Saturation field of competing exchange on a bond-depleted pyrochlore lattice, J = (1, 1, 1, −3)

Spins 1/2 sit on an infinite pyrochlore lattice with 1/3 of its bonds removed. Its 3D cell has eight sites (A1 to A4, B1 to B4), and A4(0,0,1) is A4 shifted by (0,0,1) cells. Each cell's 16 bonds form four symmetry classes:
class 1, J₁ = 1: A1–B1, A2–B4, A3–B2, A4–B3 (making dimers)
class 2, J₂ = 1: A1–A2, A1–A3, A2–A4, A3–A4(0,0,1) (making chains)
class 3, J₃ = 1: A1–B2, A2–B1, A3–B3(0,0,1), A4–B4 (making dimers)
class 4, J₄ = −3: A1–B1(1,0,0), A2–B4(0,−1,0), A3–B2(0,1,0), A4–B3(−1,0,0) (making dimers)
H = Σ J Sᵢ·Sⱼ − h Σ Sᶻᵢ counts each bond once, with ħ = 1. Bound h*, the least h at which the fully polarized state is a ground state.

Bounds are rounded outwards (lower ones down, upper ones up). Gaps come from the printed bounds.

Let p₁, p₂, p₃, p₄ average the singlet projector Π = 1/4 − S·S by class, and n average ν = 1/2 − Sᶻ. A cell's energy exceeds the polarized state's by −4p₁ − 4p₂ − 4p₃ + 12p₄ + 8hn. Since 0 ≤ Πᵢⱼ ≤ νᵢ + νⱼ, and the antiferromagnetic couplings sum to 4 at A1 and 2 at B1, h* ≤ 4.

Give a magnon, or one flipped spin, the amplitudes u = −3, 5, 5, −3, −2, −3, −2, −3 on A1, A2, A3, A4, B1, B2, B3, B4, changing sign with each step along the second axis. A bond's Π is then (Δu)²/2, and by class Σ(Δu)² is 2 × 1² + 2 × 8² = 130, 4 × 8² = 256, 2 × 7² = 98 and 2 × 1² + 2 × 2² = 10. So h* ≥ (130 + 256 + 98 − 3 × 10)/(2 × 94) = 227/94 > 2.414.

This optimized state lies below the polarized one for h under its entry, by interval arithmetic.
state | h* ≥
one magnon, with Bloch phases (40°, 140°, 0°) per cell | 2.427
A search for compact bound states of two, three or four magnons found none that beats one magnon.

Spread the coefficients of −4p₁ − 4p₂ − 4p₃ + 12p₄ + 8hn over a cluster to make an operator W, perhaps with added terms whose weights cancel over equivalent places. If W ≥ 0, then summing its symmetry copies shows that no state lies below the polarized one, so h* ≤ h. Here is one of 12 clusters tried with tuned weights, the best trade-off of bound and simplicity in its size range:
I, a class-1 bond with four of its five neighbours: A1, B1, A2, A3, A1(−1,0,0), B1(1,0,0)
The table has the best h at which a search by Newton's method certified each, to 0.001, with the number of free weights in brackets.
cluster | sites | equal weights | tuned weights | added pair terms | added three-site terms | gap relative to 2.427 | seconds
I | 6 | 3.823 | 2.428 (6) | 2.428 (10) | none free | 0.041% | 0.6

At h = 2.43, number the sites of I from 1 to 6 and share out these weights evenly:
Π, class 1, total −4: −4 over 1–2
Π, class 2, total −4: −4 over 1–3; 0 over 1–4
Π, class 3, total −4: −4 over 2–3
Π, class 4, total 12: 7.18 over 1–6; 4.82 over 2–5
ν, A sites, total 9.72: 4.631 over 1; 6.003 over 3; 0.004 over 4; −0.918 over 5
ν, B sites, total 9.72: 7.495 over 2; 2.225 over 6
With 1 to 6 flipped spins, W's lowest levels are 0.0032, 0.0072, 0.68, 2.5, 7.7, 19. Interval Cholesky factorization proves W ≥ 0.0031 outside the polarized state, where it vanishes, so h* ≤ 2.43. The table's 2.428 comes from a separate certificate at that h, with the weights tuned to seven decimals.

The best upper bound is the table's entry for I with tuned weights, whose certificate isn't printed. So 2.427 ≤ h* ≤ 2.428. The two sides are only 0.001 apart.